The monomer–dimer gas on a two-dimensional net with coordination 4 and 5

The infinite net has sites A to E in each cell (r₁,r₂). The bonds are A–B, A–C, A–D, A–D(0,−1), B–C, B–E, B–E(0,−1), C–D, C–E, D–E(1,0), D–E(1,−1) and their translates, where a bare letter means cell 0. Dimers cover bonds, no two sharing a site, with activity z = 1. Bound the pressure p = lim (ln Z)/N per site.

Bounds are rounded outwards (lower ones down, upper ones up). Gaps and percentages come from the printed numbers.

By Heilmann–Lieb the matching polynomial's roots are real, with squares x ≤ 4(5 − 1) = 16. So p is the mean of g(x) = ½ ln(1 + x), whose derivatives alternate in sign. By Godsil, ⟨xᵏ⟩ counts closed walks of length 2k on the tree of self-avoiding paths.

From A or B, the paths of 1, 2, … steps number 4, 14, 46, 146, 457, and the closed walks of 2, 4, … steps 4, 4² + 2×3 + 2×4 = 30, 4³ + 2×4×14 + 2×3² + 2×4² + 46 = 272, then 2710 and 28562.
From C, the paths of 1, 2, … steps number 4, 14, 44, 148, 458, and the closed walks of 2, 4, … steps 4, 4² + 2×3 + 2×4 = 30, 4³ + 2×4×14 + 2×3² + 2×4² + 44 = 270, then 2670 and 27978.
From D or E, the paths of 1, 2, … steps number 5, 17, 54, 164, 508, and the closed walks of 2, 4, … steps 5, 5² + 3×3 + 2×4 = 42, 5³ + 2×5×17 + 3×3² + 2×4² + 54 = 408, then 4246 and 46020.
With three rings of 3 bonds per cell, the mean first departs from that on the tree of all non-reversing paths at k = 3: 1648/5 − 6×3/5 = 326.

For k = 0, 1, …, the moments mₖ = ⟨xᵏ⟩ begin 1, 22/5, 174/5, 326, 16582/5, 177142/5, 1954194/5, 4410150. The means of (16 − x)xᵏ begin 58/5, 178/5, 1154/5, 9498/5, 17634, 880078/5.

A Gauss, Radau or Lobatto rule replaces the spectrum by a few weighted nodes with the same moments up to order K, fixing none, one or both ends of x's range as nodes. The others are the roots of a polynomial that is orthogonal under the weight which vanishes at those ends. The rule integrates a Hermite interpolant of g, whose remainder has one sign, so rules with a node at 0 give lower bounds and the others upper bounds.
K = 1: Lobatto gives (29/40) g(0) + (11/40) g(16), so p ≥ 0.389.
   Gauss gives g(22/5), so p ≤ 0.844.
K = 2: Radau gives (193/435) g(0) + (242/435) g(87/11), so p ≥ 0.608.
   Radau gives 0.8971 g(89/29) + (193/1875) g(16) ≈ 0.6295 + 0.1458, so p ≤ 0.776.
K = 3: Lobatto gives 0.3818 g(0) + 0.5770 g(577/89) + (349/8470) g(16) ≈ 0 + 0.581 + 0.058, so p ≥ 0.639.
   Gauss, from the roots of 193x² − 2161x + 2792, gives 0.6459 g(1.490) + 0.3541 g(9.707) ≈ 0.295 + 0.420, so p ≤ 0.715.
K = 4: Radau, from the roots of 349x² − 5074x + 14273, gives 0.2867 g(0) + 0.4702 g(3.813) + 0.2431 g(10.73) ≈ 0 + 0.369 + 0.299, so p ≥ 0.668.
   Radau, from the roots of 2203x² − 21592x + 22433, gives 0.58415 g(1.181) + 0.39886 g(8.620) + 0.016987 g(16) ≈ 0.2278 + 0.4515 + 0.0241, so p ≤ 0.704.
K = 5: Lobatto, from the roots of 22433x² − 295848x + 721011, gives 0.2608 g(0) + 0.4461 g(3.226) + 0.2862 g(9.962) + 0.006866 g(16) ≈ 0 + 0.3215 + 0.3426 + 0.0097, so p ≥ 0.673.
   Gauss, from the roots of 20463x³ − 363208x² + 1572541x − 950480, gives 0.46277 g(0.71898) + 0.35884 g(5.7035) + 0.17839 g(11.327) ≈ 0.1253 + 0.3414 + 0.2240, so p ≤ 0.691.
K = 6: Radau, from the roots of 237620x³ − 4967521x² + 29162966x − 41705077, gives 0.2109 g(0) + 0.369072 g(2.11484) + 0.281244 g(7.09744) + 0.13883 g(11.693) ≈ 0 + 0.20967 + 0.29412 + 0.17639, so p ≥ 0.6801.
   Radau, from the roots of 3761344x³ − 62028457x² + 242657800x − 126508523, gives 0.43078 g(0.61418) + 0.35373 g(5.0651) + 0.21281 g(10.812) + 0.002678 g(16) ≈ 0.10313 + 0.31881 + 0.26273 + 0.00379, so p ≤ 0.6885.

Gaps are relative to the last row's midpoint, p ≈ 0.684, and some odd K are skipped.
K | p ≥ | p ≤ | gap/p
6 | 0.6801 | 0.6885 | 1.2%
7 | 0.6813 | 0.6856 | 0.63%
8 | 0.6828 | 0.6850 | 0.32%
10 | 0.68349 | 0.68409 | 0.088%
12 | 0.68367 | 0.68385 | 0.026%
14 | 0.683725 | 0.683774 | 0.0072%
These rules and 14 exact moments took 2 s. The Mayer series begins 11/5 − 87/10 + 163/3 − 8291/20 ≈ −366.7, with growing terms. Over a range of z, K = 8 gives:
z | p ≥ | p ≤
1/4 | 0.316777 | 0.316798
1/2 | 0.48028 | 0.48059
1 | 0.6828 | 0.6850
2 | 0.9172 | 0.9265
4 | 1.174 | 1.201
10 | 1.535 | 1.603

The covered share of the sites is ρ = ⟨zx/(1 + zx)⟩. Its derivatives in x alternate too, and the rules without the top node are Padé approximants. These are the first few.
ρ ≤ 22z/(5 + 22z) ≤ 0.8149
ρ ≥ 242z/(55 + 435z) ≥ 0.4938
ρ ≤ (4246z + 13960z²)/(965 + 10805z + 13960z²) ≤ 0.7076
ρ ≥ (7678z + 50902z²)/(1745 + 25370z + 71365z²) ≥ 0.5948
ρ ≤ (450186z + 4430014z² + 4752400z³)/(102315 + 1816040z + 7862705z² + 4752400z³) ≤ 0.6628
K = 14 gives 0.63901 ≤ ρ ≤ 0.63941. The Bethe approximation, which ignores rings, gives p ≈ 0.6869, and that lies 0.46% of p above the upper bound.